Bounds on the electron separation of Fe²⁴⁺ in its 2³P state

Fe²⁴⁺ has H = −½∇₁² − ½∇₂² − 26/r₁ − 26/r₂ + 1/r₁₂, in atomic units, in the continuum, with a fixed nucleus. ψ is its lowest ³P state of odd parity, 2³P. Enclose ⟨r₁₂⟩ and ⟨r₁₂²⟩, using Hylleraas trial functions φ: exponentials times polynomials in r₁, r₂ and r₁₂, integrated in interval arithmetic. Bounds are rounded outwards. Widths are taken from the printed bounds; other table entries, intermediate steps and diagnostics use unrounded values.

Temple's L and the floor β are rounded down. The table's values of τ are rounded up.

Dropping the repulsion lowers every level, so the second ³P level of Fe²⁴⁺ is above the bare 1s3p energy, β = −338(1 + 1/9) = −3380/9 ≈ −375.56. The 286-term function has the energy U = −416.704730080 and variance 8.61×10⁻⁵, so Temple gives L = U − 8.61×10⁻⁵/41.15 ≈ −416.70473218.

φ = z₂ exp(−26r₁ − 12.5r₂) − (1 ↔ 2) has E ≈ −416.687538, so by Eckart its angle to the 2³P state has tan θ ≤ τ = √((E − L)/(β − E)) = √(0.017194/41.132) ≈ 0.02045. Expanding ⟨ψ|A|φ⟩ about either state shows that their means differ by at most τ(Δ + Δ_ψ), with Δ and Δ_ψ the standard deviations of A in φ and ψ. For A ≥ 0, Cauchy–Schwarz also gives Weinhold's ⟨A⟩ ≥ (a − τΔ)²/(a(1 + τ²)). The gap limits Δ_ψ: Aψ holds the excitation energy ½⟨|∇A|²⟩, so Δ_ψ² ≤ ⟨|∇A|²⟩/(2(β − U)).

For A = r₁₂, φ's direct term is 0.2091 and its exchange term 0.004849, so the mean is a ≈ 0.2139, with Δ = 0.09061. Here |∇A|² = 2, so Δ_ψ² ≤ 1/41.15, and ⟨A⟩ ≤ 0.2139 + 0.02045×(0.09061 + 0.1559) ≈ 0.2190. From below, ⟨A⟩ ≥ (0.2139 − 0.02045×0.09061)²/(0.2139×1.0004) ≈ 0.2101.

For A = r₁₂², φ's direct term is 4431/84500 and its exchange term 0.001535, so the mean is a ≈ 0.05397, with Δ = 0.04766. Here |∇A|² = 8A, so Δ_ψ² ≤ 0.09721X for the unknown X = ⟨A⟩. Then X ≤ 0.05495 + 0.006375√X, and X ≤ 0.05647. From below, ⟨A⟩ ≥ (0.05397 − 0.02045×0.04766)²/(0.05397×1.0004) ≈ 0.0520.

Each row takes the same L, and all terms up to a total degree, with the exponents (26, 12.5) from degree 1 and (28.5, 15.5) from degree 6. The coefficients minimize E, but at degree 1 they are then rounded to two digits:
degree | terms | seconds | E − L | τ | ⟨r₁₂⟩ in φ | in ψ | ⟨r₁₂²⟩ in φ | in ψ
0 | 1 | 0.63 (mostly shared set-up) | 0.0172 | 0.0205 | 0.2139 | [0.2101, 0.2190] | 0.05397 | [0.0520, 0.0565]
1 | 4 | 0.13 | 0.00233 | 0.00753 | 0.2124 | [0.2110, 0.2143] | 0.05316 | [0.0524, 0.0541]
2 | 10 | 0.22 | 0.000396 | 0.00311 | 0.2126 | [0.2120, 0.2134] | 0.05332 | [0.05302, 0.05369]
3 | 20 | 0.28 | 7.23×10⁻⁵ | 0.00133 | 0.2126 | [0.21236, 0.21293] | 0.05330 | [0.05317, 0.05347]
4 | 35 | 0.57 | 1.72×10⁻⁵ | 0.000646 | 0.21260 | [0.21248, 0.21277] | 0.053302 | [0.05324, 0.05338]
6 | 84 | 2.6 | 2.39×10⁻⁶ | 0.000242 | 0.21260 | [0.21255, 0.21267] | 0.053302 | [0.053279, 0.053331]
8 | 165 | 7.7 | 2.13×10⁻⁶ | 0.000228 | 0.21260 | [0.212560, 0.212657] | 0.053302 | [0.053280, 0.053330]
10 | 286 | 23 | 2.09×10⁻⁶ | 0.000226 | 0.21260 | [0.212560, 0.212657] | 0.053302 | [0.053280, 0.053329]

The last intervals are 0.046% and 0.092% of their middles wide. From degree 6 on, most of E − L is Temple's own gap U − L, so that only a better L would help much. The largest function's spreads are 0.0900 and 0.0471, against the bounds on Δ_ψ of 0.156 and 0.0720. What follows uses the last row. So r₁₂ has a standard deviation in [0.08976, 0.09027]. Jensen's inequality then gives ⟨1/r₁₂⟩ ≥ 1/0.212657 ≈ 4.70, against the largest function's 5.721.